The three lowest ¹S levels of Be²⁺, with the nucleus screened at κ = 0.08

Two electrons move in continuous space around a fixed nucleus of charge 4. In atomic units,
H = p₁²/2 + p₂²/2 − 4exp(−0.08r₁)/r₁ − 4exp(−0.08r₂)/r₂ + 1/r₁₂.
The ¹S sector has L = 0, even parity and symmetry in the positions of 1 and 2. Its continuum starts at E∞, the screened 1s energy of Be³⁺. Enclose its lowest levels E₁ ≤ E₂ ≤ E₃, relative to the binding energies Bₖ = E∞ − Eₖ, taking the bound on E₄ from a homotopy.

Bounds and the final ranges are rounded outwards (lower ends down, upper ends up), but Ritz values along the path to the nearest. Gaps, shortfalls and margins come from the printed numbers, unless stated otherwise.

The start. Dropping 1/r₁₂ leaves H(0), two electrons in −4exp(−0.08r)/r. Counting nodes in interval arithmetic gives −7.68473770 ≤ E∞ ≤ −7.68473769. Every other orbital lies above −1.7, and twice that exceeds E∞, so below E∞ one electron stays in 1s. Screening raises a level by between 0 and 0.32:
orbital | Coulomb | screened ≥ | Coulomb + 0.32
1s | −8.0000 | −7.6848 | −7.6800
2s | −2.0000 | −1.6984 | −1.6800
3s | −0.8889 | −0.6084 | −0.5689
4s | −0.5000 | −0.2461 | −0.1800
5s | −0.3200 | −0.0965 | 0
6s | −0.2222 | −0.0313 | 0.0978
Adding E∞, the lowest ¹S levels of H(0) are at least −15.3696 (1s²), −9.3832 (1s2s), −8.2932 (1s3s), −7.9309 (1s4s), −7.7813 (1s5s) and −7.7161 (1s6s).

The homotopy. H(t) = H(0) + t/r₁₂ increases with t, so a lower bound on a level holds for all later t. Each step picks a t at which level j is still under the known bound ρ on level j + 1, and bounds level j by Temple's inequality, Eⱼ ≥ ⟨H⟩ − σ²/(ρ − ⟨H⟩), for a function of 93 terms with variance σ². It starts from H(0)'s level 6, and rounds each bound down:
t | known | ⟨H(t)⟩ | σ² | new
0.495 | E₆ ≥ −7.7161 | −7.72022 | 1.51e-5 | E₅ ≥ −7.7239
1 | E₅ ≥ −7.7239 | −7.73697 | 6.74e-5 | E₄ ≥ −7.7422
So the index falls from 6 to 4, and that level's Ritz value at t = 1 is −7.7370.

The lowest Ritz values along the path, in the homotopy's space of 93 terms, with – for those above E∞:
t | E₁ | E₂ | E₃ | E₄ | E₅
0 | −15.3695 | −9.3831 | −8.2931 | −7.9308 | −7.7812
0.25 | −14.7545 | −9.1594 | −8.1930 | −7.8762 | −7.7489
0.5 | −14.1591 | −8.9499 | −8.0994 | −7.8256 | −7.7197
0.75 | −13.5830 | −8.7544 | −8.0124 | −7.7791 | −7.6938
1 | −13.0260 | −8.5727 | −7.9319 | −7.7370 | –

Temple and Lehmann. Take the bound on E₄ as ρ = −7.7422. No level lies between E₃ and ρ, so (H − E₃)(H + 7.7422) ≥ 0. Any ψ with ⟨H⟩ < −7.7422 and variance σ² then gives E₃ ≥ ⟨H⟩ − σ²/(−7.7422 − ⟨H⟩). Temple's bound uses the third Rayleigh–Ritz function, and Lehmann's the function that maximizes the right-hand side, among
ψ = P(Ω) exp(−4r₁ − 1.3r₂) + P(Ω − 2) exp(−6r₁ − 6r₂) + (1 ↔ 2),
where each P(n) is any polynomial of degree n in r₁, r₂, r₁₂ (absent for n < 0). The table gives the Ritz upper bound, that function's variance, the two lower bounds, and the gap from Lehmann to Ritz.
Ω | terms | Ritz | σ² | Temple | Lehmann | gap/B₃ | seconds
1 | 4 | −0.28 | 107 | – | – | – | 0.02
2 | 11 | −7.846 | 1.15 | −19 | −8.64 | 3.2 | 0.05
3 | 23 | −7.925 | 0.0860 | −8.40 | −7.999 | 0.30 | 0.1
4 | 42 | −7.9313 | 0.0191 | −8.04 | −7.9395 | 0.033 | 0.2
5 | 69 | −7.93189 | 0.00113 | −7.9379 | −7.93265 | 0.0031 | 0.7
6 | 106 | −7.93192 | 1.69e-4 | −7.93282 | −7.93204 | 4.9e-4 | 2
7 | 154 | −7.9319298 | 1.55e-5 | −7.932012 | −7.931954 | 9.8e-5 | 3
Up to Ω = 1 the Ritz value exceeds −7.7422, so no lower bound is given. At Ω = 3, by the unrounded values, Lehmann gives up about 0.0013 in ⟨H⟩ to cut σ² from 0.0860 to 0.0137. Interval arithmetic certifies −7.931954 ≤ E₃ ≤ −7.9319298, and the upper bound gives the scale B₃ ≈ 0.2472.

A certificate of 10 terms:
ψ = (1 − 2.05r₂ + 0.453r₂² − 0.0258r₂r₁₂ + 0.0589r₂⁴) exp(−4r₁ − 1.3r₂) + (−0.514r₂ + 0.407r₁₂ − 2.16r₁r₂ + 3.39r₂r₁₂ − 0.837r₁₂²) exp(−6r₁ − 6r₂) + (1 ↔ 2)
has ⟨H⟩ ≈ −7.9299 and σ² ≈ 0.01146. Subtracting 0.01146/0.1877 gives E₃ ≥ −7.991, which is 0.24 B₃ short of the upper bound. Refitting without each term in turn, with unrounded coefficients, multiplies the shortfall by 4.6, 3.9, 1.8, 1.2, 12, 1.2, 1.6, 2.1, 1.9, 1.5.

Where the slack in E₃ is. By quadrature, each range of the larger distance holds these shares of the Ritz function's probability and variance:
max(r₁, r₂) | probability at Ω = 6 | σ² at Ω = 3 | σ² at Ω = 6
below 0.1 | < 0.1% | 29.2% | 47.5%
0.1 to 0.8 | 1.5% | 51.6% | 34.7%
0.8 to 5 | 61.7% | 17.4% | 14.4%
5 to 10 | 36.6% | 1.8% | 3.1%
above 10 | 0.2% | < 0.1% | 0.3%

Level 2. The lower bound on E₃, rounded down, now serves as ρ = −7.932, with
ψ = P(Ω) exp(−4r₁ − 2.5r₂) + P(Ω − 2) exp(−6r₁ − 6r₂) + (1 ↔ 2).
Ω | terms | Ritz | σ² | Temple | Lehmann | gap/B₂ | seconds
1 | 4 | −7.96637 | 6.29 | −191 | −13.2 | 5.9 | 0.03
2 | 11 | −8.51922 | 1.23 | −10.7 | −8.80 | 0.32 | 0.08
3 | 23 | −8.56693 | 0.181 | −8.86 | −8.590 | 0.026 | 0.2
4 | 42 | −8.57229 | 0.0179 | −8.601 | −8.5745 | 0.0025 | 0.2
5 | 69 | −8.57267 | 0.00173 | −8.5754 | −8.57295 | 3.2e-4 | 0.6
6 | 106 | −8.572705 | 1.33e-4 | −8.57292 | −8.572752 | 5.3e-5 | 1
7 | 154 | −8.5727065 | 2.083e-5 | −8.572740 | −8.572720 | 1.5e-5 | 3
At Ω = 2, by the unrounded values, Lehmann gives up about 0.031 in ⟨H⟩ to cut σ² from 1.23 to 0.171. So −8.572720 ≤ E₂ ≤ −8.5727065, and the upper bound gives the scale B₂ ≈ 0.8880.

A certificate of 9 terms:
ψ = (r₂ − 0.099r₁ + 0.19r₁₂ − 2.1r₂² − 0.31r₂r₁₂ + 0.89r₂³ − 0.51r₂⁴) exp(−4r₁ − 2.5r₂) + (0.5 + 1.3r₂) exp(−6r₁ − 6r₂) + (1 ↔ 2)
has ⟨H⟩ ≈ −8.5696 and σ² ≈ 0.0390. Subtracting 0.0390/0.6376 gives E₂ ≥ −8.631, which is 0.066 B₂ short of the upper bound. Refitted without each term in turn, the shortfall grows by factors of 5.2, 1.5, 6.1, 4.9, 3.6, 1.7, 2.8, 15, 3.5.

Uncertified moments of three trial functions for E₂, where a cusp is the mean logarithmic slope of ψ at contact:
function | Ritz, Ω = 2 | Lehmann, Ω = 2 | Ritz, Ω = 7
⟨r₁⟩ = ⟨r₂⟩ | 1.012 | 0.9552 | 1.148
⟨r₁₂⟩ | 1.698 | 1.591 | 1.964
⟨1/r₁₂⟩ | 0.7950 | 0.8855 | 0.6995
cusp in r₁ (Kato's value: −4) | −4.208 | −4.021 | −4.000
cusp in r₁₂ (Kato's value: 0.5) | 0.251 | 0.377 | 0.495

Level 1. The lower bound on E₂, rounded down, now serves as ρ = −8.58, with
ψ = P(Ω) exp(−4r₁ − 4r₂) + P(Ω − 2) exp(−8.8r₁ − 8.8r₂) + (1 ↔ 2).
Ω | terms | Ritz | σ² | Temple | Lehmann | gap/B₁ | seconds
0 | 1 | −12.869 | 4.424 | −14.0 | −14.0 | 0.21 | 0.04
1 | 3 | −13.0137 | 0.694 | −13.18 | −13.089 | 0.014 | 0.04
2 | 8 | −13.0255 | 0.0782 | −13.044 | −13.0352 | 0.0018 | 0.1
3 | 16 | −13.0259 | 0.01735 | −13.0299 | −13.0283 | 4.5e-4 | 0.2
5 | 47 | −13.026016 | 5.56e-4 | −13.02615 | −13.026093 | 1.4e-5 | 0.4
7 | 104 | −13.0260184 | 1.98e-5 | −13.0260229 | −13.0260209 | 4.7e-7 | 2
So −13.0260209 ≤ E₁ ≤ −13.0260184, and the upper bound gives the scale B₁ ≈ 5.341.

A certificate of 8 terms:
ψ = (1 + 0.39r₁₂ + 0.84r₂² − 0.37r₁r₂ + 0.68r₂r₁₂ − 0.4r₁₂² − 0.57r₂²r₁₂ + 0.15r₁₂³) exp(−4r₁ − 4r₂) + (1 ↔ 2)
has ⟨H⟩ ≈ −13.02397 and σ² ≈ 0.0300. Subtracting 0.0300/4.44397 gives E₁ ≥ −13.0308, which is 9.0e-4 B₁ short of the upper bound. Refitted without each term in turn, the shortfall grows by factors of 500, 24, 8.3, 3.9, 3.2, 6.0, 1.8, 2.1.

What mattered for E₁. With the space at Ω = 5 restricted in one way at a time, the unrounded bounds lie this far from the unrounded Ritz value at Ω = 7, in units of B₁:
restriction | terms | Ritz above | Lehmann below
full space | 47 | 3.3e-7 | 1.4e-5
without exp(−8.8r₁ − 8.8r₂) | 34 | 1.6e-6 | 7.2e-5
no r₁₂ in P | 18 | 0.0054 | 0.056
even powers of r₁₂ in P | 28 | 8.2e-4 | 0.034
P linear in r₁₂ | 31 | 1.0e-4 | 0.0033
P quadratic in r₁₂ | 39 | 4.1e-6 | 2.1e-4

What the starting level buys:
start at t = 0 | steps in t | E₄ ≥ | margin over E₃'s upper bound, in B₃
E₄ ≥ −7.9309 | none | −7.9309 | 0.0042
E₅ ≥ −7.7813 | 0.695 | −7.7963 | 0.55
E₆ ≥ −7.7161 | 0.495, 1 | −7.7422 | 0.77

What follows. One unit of energy is about 27.211 eV, and the approximate values come from the lower ends. The last 2 columns show how far each lower bound falls short of the best upper one, divided by that level's scale.
k | Bₖ | ≈ Bₖ in eV | H(0) | Lehmann
1 | 5.3412807 to 5.3412833 | 145 | 0.44 | 4.7e-7
2 | 0.8879688 to 0.8879824 | 24.2 | 0.91 | 1.5e-5
3 | 0.2471921 to 0.2472164 | 6.73 | 1.5 | 9.8e-5
The fourth ¹S level is bound by at most 0.058.